Building the Kantorovich potential of three electrons on 10 sites of a face-centred cubic lattice

A finite lattice model has three electrons, at most one per site. With coordinates in units of 1/√2, the sites are A (1,2,0), B (0,3,0), C (1,1,1), D (0,2,1), E (2,2,1), F (1,3,1), G (1,0,2), H (0,1,2), J (2,1,2), K (1,2,2). The Coulomb pair energy 100/r is rounded to w = 100, 71, 58, 50, 45, 41, 38 at squared distances r² = 1, 2, 3, 4, 5, 6, 7. The mean occupations are ρ = A 0.2, B 0.15, C 0.3, D 0.2, E 0.2, F 0.2, G 0.95, H 0.3, J 0.3, K 0.2. A plan is a mixture of configurations (lists of occupied sites) with these means, and V is the least mean repulsion of any plan. No quantum state with these occupations has less.

The pair energies are
    B   C   D   E   F   G   H   J   K
A 100 100 100 100 100  50  58  58  71
B      58 100  58 100  38  50  41  58
C         100 100  71 100 100 100 100
D              71 100  58 100  58 100
E                 100  58  58 100 100
F                      45  58  58 100
G                         100 100  71
H                              71 100
J                                 100

Given any potential u on the sites, call a configuration's repulsion minus its sum of u its net energy. If c is the lowest of the 120 net energies, averaging gives V ≥ c + Σ u_i ρ_i. Start from u = 0. The lowest configuration is BEG, so V ≥ c = 58 + 38 + 58 = 154.

If every lowest configuration has at most k electrons in a set S, but ρ(S) > k, raising u on S by δ gains δ(ρ(S) − k), until a fuller configuration ties. Each step scans many sets for an S with a large gain. It lists the configurations that are lowest, then one that ties with them soonest and its present net energy. A site written twice counts double, and is raised by 2δ.
1. S = ACDEFGHJK has ρ = 2.85 but gets 2 from BEG. AHJ has 3 there, at 187, so δ = 33. Now u = (33, 0, 33, 33, 33, 33, 33, 33, 33, 33), c = 88, V ≥ 182.05.
2. S = CGH has ρ = 1.55 but gets 1 from AHJ, BEG, DEG, FHJ. FGH has 2 there, at 203 − 33 − 33 − 33 = 104, so δ = 16. Now u = (33, 0, 49, 33, 33, 33, 49, 49, 33, 33), c = 72, V ≥ 190.85.
3. S = CDGHJK has ρ = 2.25 but gets at most 2 from AHJ, BEG, DEG, FGH, FHJ. DGJ has 3 there, at 216 − 33 − 49 − 33 = 101, so δ = 29. Now u = (33, 0, 78, 62, 33, 33, 78, 78, 62, 62), c = 14, V ≥ 198.1.
4. S = BCG has ρ = 1.4 but gets at most 1 from AHJ, DEG, DGJ, FGH, FHJ. BCG has 3 there, at 196 − 78 − 78 = 40, so δ = 26/2 = 13. Now u = (33, 13, 91, 62, 33, 33, 91, 78, 62, 62), c = 1, V ≥ 203.3.
5. S = CEGHJK has ρ = 2.25 but gets 2 from BCG, BGK, CFG, DEG, DGJ, FGH. EGH has 3 there, at 216 − 33 − 91 − 78 = 14, so δ = 13. Now u = (33, 13, 104, 62, 46, 33, 104, 91, 75, 75), c = −25, V ≥ 206.55.
6. S = ACHJK has ρ = 1.3 but gets at most 1 from BCG, BGK, CFG, DEG, DGJ, EGH, FGH. AGH has 2 there, at 208 − 33 − 104 − 91 = −20, so δ = 5. Now u = (38, 13, 109, 62, 46, 33, 104, 96, 80, 80), c = −30, V ≥ 208.05.
7. S = CGHJK has ρ = 2.05 but gets 2 from AGH, AGK, BCG, BGK, CFG, DGJ, EGH, FGH. CGK has 3 there, at 271 − 109 − 104 − 80 = −22, so δ = 8. Now u = (38, 13, 117, 62, 46, 33, 112, 104, 88, 88), c = −46, V ≥ 208.45.
8. S = ABEFJ has ρ = 1.05 but gets at most 1 from AGH, AGK, BCG, BGK, CFG, CGK, DGJ, EGH, FGH. AHJ has 2 there, at 187 − 38 − 104 − 88 = −43, so δ = 3. Now u = (41, 16, 117, 62, 49, 36, 112, 104, 91, 88), c = −49, V ≥ 208.6.
9. S = CGHJK has ρ = 2.05 but gets 2 from AGH, AGK, AHJ, BCG, BGK, BHJ, CFG, DGJ, EGH, FGH. CGK has 3 there, at 271 − 117 − 112 − 88 = −46, so δ = 3. Now u = (41, 16, 120, 62, 49, 36, 115, 107, 94, 91), c = −55, V ≥ 208.75.
10. S = ABCEFGGHJJK has ρ = 4.05 but gets 4 from AGH, AGK, AHJ, BCG, BGK, BHJ, CFG, CGK, DGJ, EGH, FGH. BGJ has 5 there, at 179 − 16 − 115 − 94 = −46, so δ = 9. Now u = (50, 25, 129, 62, 58, 45, 133, 116, 112, 100), c = −91, V ≥ 209.2.

The lowest configurations can now be mixed into ρ, and such a plan attains the bound:
probability | configuration | repulsion | sum of u
0.2 | DGJ | 58 + 58 + 100 = 216 | 307
0.2 | EGH | 58 + 58 + 100 = 216 | 307
0.15 | AGK | 50 + 71 + 71 = 192 | 283
0.15 | CFG | 71 + 100 + 45 = 216 | 307
0.1 | BCG | 58 + 38 + 100 = 196 | 287
0.05 | AHJ | 58 + 58 + 71 = 187 | 278
0.05 | BGJ | 38 + 41 + 100 = 179 | 270
0.05 | CGK | 100 + 100 + 71 = 271 | 362
0.05 | FGH | 45 + 58 + 100 = 203 | 294
Hence V = 0.2·216 + 0.2·216 + 0.15·192 + 0.15·216 + 0.1·196 + 0.05·187 + 0.05·179 + 0.05·271 + 0.05·203 = 209.2, which is 89.69 below the mean field, Σ_{i<j} w_ij ρ_i ρ_j = 298.89. Relative to that 89.69, the gap was 62% initially, 20% after step 2, 3.0% after step 5, 0.67% after step 8 and 0.50% after step 9.

A state with this density exceeds V by its mean net energy above c. The next configurations are GHJ (1 above), AGJ (4 above), FGJ (4 above), BGH (5 above), CHJ (5 above) and FHJ (5 above). So any state with this density, quantum or classical, whose repulsion is at most 209.3 has at least 90% of its probability on the twelve lowest ones.